Casimir inequalities for a spin-1 Heisenberg strip with two sites, two triangles and four squares per cell

Each cell n ∈ ℤ has spins aₙ and bₙ of length 1 (ħ = 1), and

H = Σₙ [aₙ·bₙ + aₙ·aₙ₊₁ + bₙ·bₙ₊₁ + aₙ·bₙ₊₁ + bₙ·aₙ₊₂].

Bound the ground-state energy per cell, e, in exact rationals by adding angular momenta.

Bounds and percentage ranges are rounded outwards (lower ends down, upper ends up), but a fraction's decimal after ≈ is rounded to the nearest. The gap and percentages come from the printed bounds.

Averaged over n, let x = ⟨aₙ·bₙ⟩, y = ⟨aₙ·aₙ₊₁ + bₙ·bₙ₊₁⟩/2, z = ⟨aₙ·bₙ₊₁⟩ and u = ⟨bₙ·aₙ₊₂⟩, so that e = x + 2y + z + u. A block here is two groups of spins, with one coupling inside each and one between them. The pairs in a group of total length A add up to [A(A + 1) − Σs(s + 1)]/2, and groups of lengths A ≥ B have a scalar product in [−B(A + 1), AB]. A block's lowest level, averaged over its images under the lattice's symmetries, is a linear inequality on the means, and a linear program combines these.

Single bonds give x ≥ −2, y ≥ −2, z ≥ −2 and u ≥ −2, so e ≥ −2 − 4 − 2 − 2 = −10.

Blocks of three spins:
- (a₁ + b₁ + b₂)² ≥ 0 puts its three pairs' sum at or above (0 − 3×2)/2, so x + y + z ≥ −3 (the last optimum had −6).
- a₃·(b₁ + a₂) ≥ −1×(2 + 1), so y + u ≥ −3 (was −4).
Then e = (x + y + z) + (y + u) ≥ −3 − 3 = −6. An optimal point is x = −1, y = −1, z = −1, u = −2.

Blocks of four spins:
- With a₁ + b₂ of length 0, 1 or 2, 2 (a₁ + b₂)·(b₁ + a₂) + 3 a₁·b₂ is at least 0 − 6 = −6, −6 − 3 = −9 or −12 + 3 = −9, so 4x + 4y + 3z ≥ −9 (was −11).
- With a₂ + b₂ of length 0, 1 or 2, 2 (a₁ + b₃)·(a₂ + b₂) + 3 a₂·b₂ is at least 0 − 6 = −6, −6 − 3 = −9 or −12 + 3 = −9, so 3x + 4y + 4z ≥ −9 (was −11).
Then e = (1/7)(4x + 4y + 3z) + (1/7)(3x + 4y + 4z) + (6/7)(y + u) + (1/7)u ≥ −9/7 − 9/7 − 18/7 − 2/7 = −38/7 ≈ −5.4286. An optimal point is x = −5/7, y = −1, z = −5/7, u = −2. Such blocks of five or six gain nothing in x, y, z and u alone.

Bring in the uncoupled p = ⟨bₙ·aₙ₊₁⟩ and q = ⟨aₙ·aₙ₊₂ + bₙ·bₙ₊₂⟩/2, which must cancel in the end:
- With a₁ + b₂ + a₃ of length 0, 1, 2 or 3, 3 b₁·(a₁ + b₂ + a₃) + a₁·b₂ + a₁·a₃ + b₂·a₃ is at least 0 − 3 = −3, −6 − 2 = −8, −9 + 0 = −9 or −12 + 3 = −9, so 3x + 3y + z + 3u + p + q ≥ −9.
- With b₁ + a₂ + b₂ + a₃ of length 0, 1, 2, 3 or 4, 2 (a₁ + b₃)·(b₁ + a₂ + b₂ + a₃) + 3 (b₁·a₂ + b₁·b₂ + b₁·a₃ + a₂·b₂ + a₂·a₃ + b₂·a₃) is at least −12, −15, −15, −10 or −2, so 7x + 10y + 4z + 3u + 6p + 4q ≥ −15.
- With a₂ + b₂ of length 0, 1 or 2, (a₂ + b₂)·(a₁ + b₃ + a₄) + 2 a₂·b₂ is at least 0 − 4 = −4, −4 − 2 = −6 or −8 + 2 = −6, so 2x + 2y + 2z + u + q ≥ −6.
- a₃·(b₁ + a₂ + a₄) ≥ −1×(3 + 1), so 2y + u ≥ −4.
- With b₂ + a₃ of length 0, 1 or 2, 2 (b₁ + a₄)·(b₂ + a₃) + 3 b₂·a₃ is at least 0 − 6 = −6, −6 − 3 = −9 or −12 + 3 = −9, so 4y + 4u + 3p ≥ −9.
- With a₁ + b₂ of length 0, 1 or 2, −2 a₃·(a₁ + b₂) + a₁·b₂ is at least 0 − 2 = −2, −2 − 1 = −3 or −4 + 1 = −3, so z − 2p − 2q ≥ −3.
Then e = (4/113)(3x + 3y + z + 3u + p + q) + (7/113)(7x + 10y + 4z + 3u + 6p + 4q) + (26/113)(2x + 2y + 2z + u + q) + (38/113)(2y + u) + (4/113)(4y + 4u + 3p) + (29/113)(z − 2p − 2q) ≥ −36/113 − 105/113 − 156/113 − 152/113 − 36/113 − 87/113 = −572/113 ≈ −5.0619. An optimal point is x = −11/113, y = −122/113, z = −109/113, u = −208/113, p = 101/113, q = 14/113.

Bring in the uncoupled r = ⟨bₙ·aₙ₊₃⟩, which must cancel in the end:
- With b₁ + a₂ + a₃ + b₃ + a₄ of length 0, 1, 2, 3, 4 or 5, 2 b₂·(b₁ + a₂ + a₃ + b₃ + a₄) + b₁·a₂ + b₁·a₃ + b₁·b₃ + b₁·a₄ + a₂·a₃ + a₂·b₃ + a₂·a₄ + a₃·b₃ + a₃·a₄ + b₃·a₄ is at least −5, −8, −8, −7, −5 or −2, so 3x + 6y + z + 3u + 4p + 2q + r ≥ −8.
- With b₁ + a₂ + a₄ of length 0, 1, 2 or 3, 3 a₃·(b₁ + a₂ + a₄) + b₁·a₂ + b₁·a₄ + a₂·a₄ is at least 0 − 3 = −3, −6 − 2 = −8, −9 + 0 = −9 or −12 + 3 = −9, so 6y + 3u + p + q + r ≥ −9.
- With a₁ + b₂ of length 0, 1 or 2, −a₃·(a₁ + b₂) + a₁·b₂ is at least 0 − 2 = −2, −1 − 1 = −2 or −2 + 1 = −1, so z − p − q ≥ −2.
- With b₁ + a₄ and a₂ + b₃ of lengths (0, 0), (0, 1), (0, 2), (1, 0), (1, 1), (1, 2), (2, 0), (2, 1) or (2, 2), −3 (b₁ + a₄)·(a₂ + b₃) + b₁·a₄ + 3 a₂·b₃ is at least −8, −5, 1, −7, −7, −4, −5, −8 or −8, so 3z − 6p − 6q + r ≥ −8.
- With a₂ + a₄ of length 0, 1 or 2, −2 b₁·(a₂ + a₄) + a₂·a₄ is at least 0 − 2 = −2, −2 − 1 = −3 or −4 + 1 = −3, so −2p + q − 2r ≥ −3.
Then e = (6/19)(3x + 6y + z + 3u + 4p + 2q + r) + (1/38)(2x + 2y + 2z + u + q) + (1/114)(6y + 3u + p + q + r) + (15/38)(z − p − q) + (3/38)(3z − 6p − 6q + r) + (23/114)(−2p + q − 2r) ≥ −48/19 − 3/19 − 3/38 − 15/19 − 12/19 − 23/38 = −91/19 ≈ −4.7895. An optimal point is x = −3/19, y = −79/95, z = −21/19, u = −177/95, p = 16/19, q = 1/19, r = 13/19.

All two-group blocks of up to six among seven consecutive spins (ordered a₁, b₁, a₂, …), with 9 unknowns, give e ≥ −400/89 ≈ −4.4944 from 9 inequalities, a separate certificate that is not printed. The uncoupled p, q and r were picked with hindsight, by trying subsets of the means in this program's certificate.

From above, take products of blocks in which two groups at full length are coupled to their least total spin. The projection theorem gives the moments, and a bond between blocks has their product. Periods of 1, 2, 3 and 4 cells were searched.
- Single spins, repeated every two cells: point a₁, b₂ up and b₁, a₂ down. Then x = −1, y = −1, z = 1 and u = −1, so e ≤ −3.
- Pairs: nothing lower was found.
- Up to four spins, repeated every four cells: couple b₁ + a₂ + a₄ (spin 3) with a₃ to total spin 2, pointing down, so that, for example, ⟨b₁·a₃⟩ = −4/3, ⟨bᶻ₁⟩ = −8/9 and ⟨aᶻ₃⟩ = 2/3; likewise b₂ + b₄ + a₅ with b₃, pointing up. Then x = (−3×64/81 − 4/9)/4 = −19/27, y = (−4×64/81 − 4×4/3)/8 = −86/81, z = (2×64/81 + 2×16/27)/4 = 56/81 and u = (−2×4/3 − 2×64/81)/4 = −86/81, so e ≤ −259/81 ≈ −3.1975.

Numerically, weighted clusters of 8 spins certify e ≥ −4.267 (0.6 s for the best cluster tried), and a matrix-product state of bond dimension 32 certifies e ≤ −4.085 (1 s). The gap between the rational bounds −400/89 (from all two-group blocks) and −259/81 is 1.30, about 32% of |e| ≈ 4.085. By the numerical bounds, the rational lower bound's own error is 17 to 32% of that gap.

The matrix-product state has x = −0.735, y = −1.117, z = 0.196, u = −1.311, p = 0.912, q = 0.533 and r = 0.780 (uncertified). Its excess over −91/19, which includes its own error, is the sum of each inequality's slack times its multiplier:

inequality | slack | multiplier | product
3x + 6y + z + 3u + 4p + 2q + r ≥ −8 | 0.850 | 6/19 | 0.268
2x + 2y + 2z + u + q ≥ −6 | 1.910 | 1/38 | 0.050
6y + 3u + p + q + r ≥ −9 | 0.590 | 1/114 | 0.005
z − p − q ≥ −2 | 0.751 | 15/38 | 0.296
3z − 6p − 6q + r ≥ −8 | 0.698 | 3/38 | 0.055
−2p + q − 2r ≥ −3 | 0.149 | 23/114 | 0.030

These products, from the rounded means, add up to 0.704.

With coupling J on the u bonds, e = x + 2y + z + Ju. Keep to coupled pairs. Other blocks then matter too:
- a₂·(a₁ + a₃) ≥ −1×(2 + 1), so y ≥ −3/2.

J | optimal x, y, z, u | e ≥
0 to 3/7 | −3/7, −3/2, −3/7, −1 | −27/7 − J
3/7 to 4 | −5/7, −1, −5/7, −2 | −24/7 − 2J